The equation of state of the t–J–V model on the square lattice with flux π

Spin-½ electrons move on an infinite two-dimensional lattice with sites A and B in each cell, and the operators c are projected so that no site is doubly occupied. Each cell's bonds, with the far end's cell offset in brackets, are of two types:
  α: A–B, B–A(1,0), with t = 1
  β: A–A(0,1), with t = 1; B–B(0,1), with t = −1
Each site has four bonds.

  H = Σ_bonds [−t T_ij + V n_i n_j + J(S_i·S_j − (1/4) n_i n_j)],

with T_ij = Σ_σ (c†_iσ c_jσ + h.c.), n_i = n_i↑ + n_i↓ and S_i the spin at i. Here V = 3 and J = 0.5. Let e(n) be the ground-state energy per site at n electrons per site. What do bounds on it prove about the chemical potential, the charge gap at n = 1/2 and phase separation?

Bounds are rounded outwards (lower ones down, upper ones up), and the lines' intercepts down. Percentages come from the printed numbers.

Lower bounds come from Anderson's argument. In a symmetry-averaged state equivalent terms have equal means, so one cell of H − μ Σ n_i has the same mean as any cluster operator h with the same total coefficient for each type of term. That mean is at least the lowest level of h over all particle numbers. All sites are equivalent. Symmetries may change signs of c, so within a type a hopping on a bond of opposite t counts with a minus sign. The coefficients are optimized on the sites B00 A01 B01 B02 A11, and then on A00 B00 A01 B01 A02 B02 B03 A10 A11 A12, there with T_ij and S_i·S_j allowed on further pairs, in 10 s a point. Sites are named by position, so B10 is site B of cell (1,0). Upper bounds are from mean-field states or strips in matrix-product states of bond dimension up to 64. The gap between the two is given relative to the energy that the upper bound gains over uncorrelated sites, filled at random.

At n = 1/2, with sites numbered from 1 as listed, the coefficients on five sites, at μ = 5.5, round to
  h = −2(T_23 + T_35)/2 + 2(T_13 + T_34)/2 + (S_2·S_3 + S_3·S_5)/2 + (S_1·S_3 + S_3·S_4)/2 + 5.75(n_2 n_3 + n_3 n_5)/2 + 5.75(n_1 n_3 + n_3 n_4)/2 − 2.75(n_1 + n_4)/2 − 2.75(n_2 + n_5)/2 − 5.5 n_3.
With 0, 1, 2, … electrons the lowest levels are about 0.00, −6.310, −6.14, −5.80, −6.310, −0.25. The proved minimum gives e ≥ [−6.3105 + 5.5]/2 ≥ −0.406.

The table's other lower bounds, including all those on 10 sites, come from separate certificates that are not shown. Unless stated otherwise, what follows uses the better lower bound in each row. Each certificate holds at every density, as a line of slope μ below e(n).
n | lower bound, 5 sites | lower bound, 10 sites | upper bound | uncorrelated sites | gap | the better bound's line
1/6 | −0.667 | −0.436 | −0.330 | 0.160 | 22% | −0.11 − 1.959n
1/4 | −0.849 | −0.557 | −0.401 | 0.359 | 21% | −0.284 − 1.093n
1/3 | −0.833 | −0.600 | −0.384 | 0.639 | 21% | −0.779 + 0.537n
1/2 | −0.406 | −0.280 | −0.218 | 1.438 | 3.7% | −2.999 + 5.438n
2/3 | 0.978 | 1.163 | 1.459 | 2.556 | 27% | −5.474 + 9.955n
3/4 | 1.899 | 2.073 | 2.322 | 3.234 | 27% | −6.593 + 11.554n
5/6 | 2.979 | 3.095 | 3.286 | 3.993 | 27% | −7.713 + 12.969n
Exactly, e(0) = 0.

Since e is convex, its slopes on either side of n lie between those of any chords to a lower and a higher density. The best chords give:
  n = 1/6: μ ≥ (−0.436 − 0)/(1/6) ≥ −2.62 and μ ≤ (−0.384 + 0.436)/(1/6) ≤ 0.32
  n = 1/4: μ ≥ (−0.557 − 0)/0.25 ≥ −2.23 and μ ≤ (−0.218 + 0.557)/0.25 ≤ 1.36
  n = 1/3: μ ≥ (−0.600 + 0.330)/(1/6) ≥ −1.62 and μ ≤ (−0.218 + 0.600)/(1/6) ≤ 2.30
  n = 1/2: μ ≥ (−0.280 + 0.384)/(1/6) ≥ 0.62 and μ ≤ (2.322 + 0.280)/0.25 ≤ 10.41
  n = 2/3: μ ≥ (1.163 + 0.218)/(1/6) ≥ 8.28 and μ ≤ (3.286 − 1.163)/(1/6) ≤ 12.74
  n = 3/4: μ ≥ (2.073 + 0.218)/0.25 ≥ 9.16 and μ ≤ (3.286 − 2.073)/(1/12) ≤ 14.56
  n = 5/6: μ ≥ (3.095 + 0.218)/(1/3) ≥ 9.93
The charge gap at n = 1/2, the jump of the slope, is at most 10.41 − 0.62 = 9.79. Chords cannot show that it is positive.

If two densities coexist, e is linear between them. That rules out these pairs, and any that enclose them:
  0 and 1/3: mixed with weights 1/2 and 1/2, they have energy at least −0.300, but e(1/6) ≤ −0.330;
  1/6 and 1/2: mixed with weights 1/2 and 1/2, they have energy at least −0.358, but e(1/3) ≤ −0.384;
  1/3 and 2/3: mixed with weights 1/2 and 1/2, they have energy at least 0.281, but e(1/2) ≤ −0.218.

At a given μ the density minimizes e − μn. A line a + sn and a trial value Φ of e − μn then require a + (s − μ)n ≤ Φ.
  At μ = 1 the state with n = 1/2 reaches −0.718, so n ≥ (−0.718 + 0.284)/(−1.093 − 1) ≥ 0.20 and n ≤ (−0.718 + 2.999)/(5.438 − 1) ≤ 0.52.
  At μ = 4 the state with n = 1/2 reaches −2.218, so n ≥ (−2.218 + 0.779)/(0.537 − 4) ≥ 0.41 and n ≤ (−2.218 + 2.999)/(5.438 − 4) ≤ 0.55.
  At μ = 7 the state with n = 1/2 reaches −3.718, so n ≥ (−3.718 + 2.999)/(5.438 − 7) ≥ 0.46 and n ≤ (−3.718 + 5.474)/(9.955 − 7) ≤ 0.60.
  At μ = 10 the state with n = 1/2 reaches −5.218, so n ≥ (−5.218 + 2.999)/(5.438 − 10) ≥ 0.48 and n ≤ (−5.218 + 7.713)/(12.969 − 10) ≤ 0.85.